Bosons at fillings 2/3, 1 and 10 of the lowest Landau level, with V₀ = 1, V₄ = 0.5 and V₆ = 0.2

Spinless bosons on the infinite plane are confined to the lowest Landau level, with ν particles per flux quantum. A pair with relative angular momentum m costs Vₘ, with V₀ = 1, V₄ = 0.5 and V₆ = 0.2, and all others zero. We bound e, the least energy per particle, in this projected model.

Bounds are rounded outwards: lower ones down, and upper ones (the trial states' energies) up. Gaps and percentages come from the printed numbers.

The guiding centres Rⱼ have a structure factor s = ⟨|Σⱼ exp(ik·Rⱼ)|²⟩/N ≥ 0, averaged over angles and without the mean density's peak. Write x = k² and [f] = ∫s f exp(−x/2) dx. A particle has on average aₘ = 2ν − 2(−1)ᵐ + [Lₘ] ≥ 0 partners of relative angular momentum m, with Laguerre's Lₘ(x). The statistics make aₘ = 0 for odd m. With U = L₀ + 0.5L₄ + 0.2L₆ = 17/10 − (16/5)x + 3x² − x³ + (7/48)x⁴ − (1/100)x⁵ + (1/3600)x⁶, e = ½ΣVₘaₘ = 1.7ν − 1.7 + [U]/2. Since s ≥ 0, any W ≤ U has [W] ≤ [U]. A certificate is a W whose moment the constraints bound from below. Interval arithmetic proves each inequality for all x > 0.

ν = 2/3. No short certificate was found that gains much.

ν = 1.
W = −0.219L₁ + 0.038L₃ + 0.523L₄ + 0.01L₅ + 0.201L₆ + 0.001L₇ = 0.554 − 3.25x + 6.388x²/2 − 6.285x³/6 + 3.623x⁴/24 − 1.237x⁵/120 + 0.208x⁶/720 − 0.001x⁷/5040 ≤ U

x | 0.5 | 1 | 2 | 4 | 6.5 | 10 | 14
U | 0.734 | 0.636 | 1.331 | 1.131 | −1.733 | 5.811 | 117
W | −0.394 | −0.409 | 0.554 | 0.888 | −1.740 | 5.609 | 116

So [W] = 1.788 − 1.108ν + 0.523a₄ + 0.201a₆, and e ≥ 0.34.

ν = 10.
W = 0.57L₁ − 0.34L₃ − 0.34L₅ = −0.11 + 2.15x − 4.42x²/2 + 3.74x³/6 − 1.7x⁴/24 + 0.34x⁵/120 ≤ U

x | 0.5 | 1 | 2 | 4 | 6.9 | 10 | 15.5
U | 0.734 | 0.636 | 1.331 | 1.131 | −1.923 | 5.811 | 272
W | 0.486 | 0.385 | −0.706 | −2.209 | −1.967 | −1.277 | 270

So [W] = 0.22 + 0.22ν, and e ≥ 15.3 + 1.21 = 16.51.

From above, a condensate with one vortex in each cell of area 2π has e = νΣU(G²) exp(−G²/2), over all reciprocal vectors. The triangular lattice's first shells, of six each, have G² = 4π/√3 times 1, 3 and 4, where U = −1.944, 4457 and 41530. The table sums all shells, unrounded. Laughlin's 1/p state has aₘ = 0 for m < p, so its energy is at most the largest that the constraints then allow.

State | ν = 2/3 | ν = 1 | ν = 10
triangular vortex lattice | 1.35 | 2.02 | 20.17
square vortex lattice | 1.38 | 2.07 | 20.69
domains of Laughlin's 1/2 and a vortex lattice | 1.46 (lattice at ν = 3/4) | 2.32 (lattice at ν = 5/4) | –

Optimized lower bounds follow, first from the pair constraints up to a given m, and last with one group of them left out.

Constraints | ν = 2/3 | ν = 1 | ν = 10 | Time
m ≤ 6 | 0 | 0.35 | 16.62 | 0.02 s
m ≤ 7 | 0 | 0.35 | 16.62 | 0.03 s
m ≤ 11 | 0.10 | 0.74 | 18.77 | 0.04 s
m ≤ 15 | 0.16 | 0.79 | 18.81 | 0.06 s
m ≤ 19 | 0.16 | 0.79 | 18.81 | 0.08 s
m ≤ 19 without the statistics' zeros | 0 | 0 | 12.95 | –
m ≤ 19 without aₘ ≥ 0 | −0.08 | 0.59 | 18.54 | –

With gaps relative to the best trial energy:
At ν = 2/3, 0.16 ≤ e ≤ 1.35 (88%).
At ν = 1, 0.79 ≤ e ≤ 2.02 (61%).
At ν = 10, 18.81 ≤ e ≤ 20.17 (6.7%).

The first amplitudes at the relaxations' optima are uncertified, and 0 means under 0.0005.

m | 0 | 2 | 4 | 6
ν = 2/3: aₘ with pair constraints | 0 | 5.28 | 0 | 1.68
in the best trial state | 1.55 | 4.09 | 0 | 5.71
ν = 1: aₘ with pair constraints | 0.72 | 7.38 | 0 | 4.36
in the best trial state | 2.32 | 6.13 | 0 | 8.57
ν = 10: aₘ with pair constraints | 21.58 | 62.65 | 0 | 80.25
in the best trial state | 23.19 | 61.31 | 0 | 85.71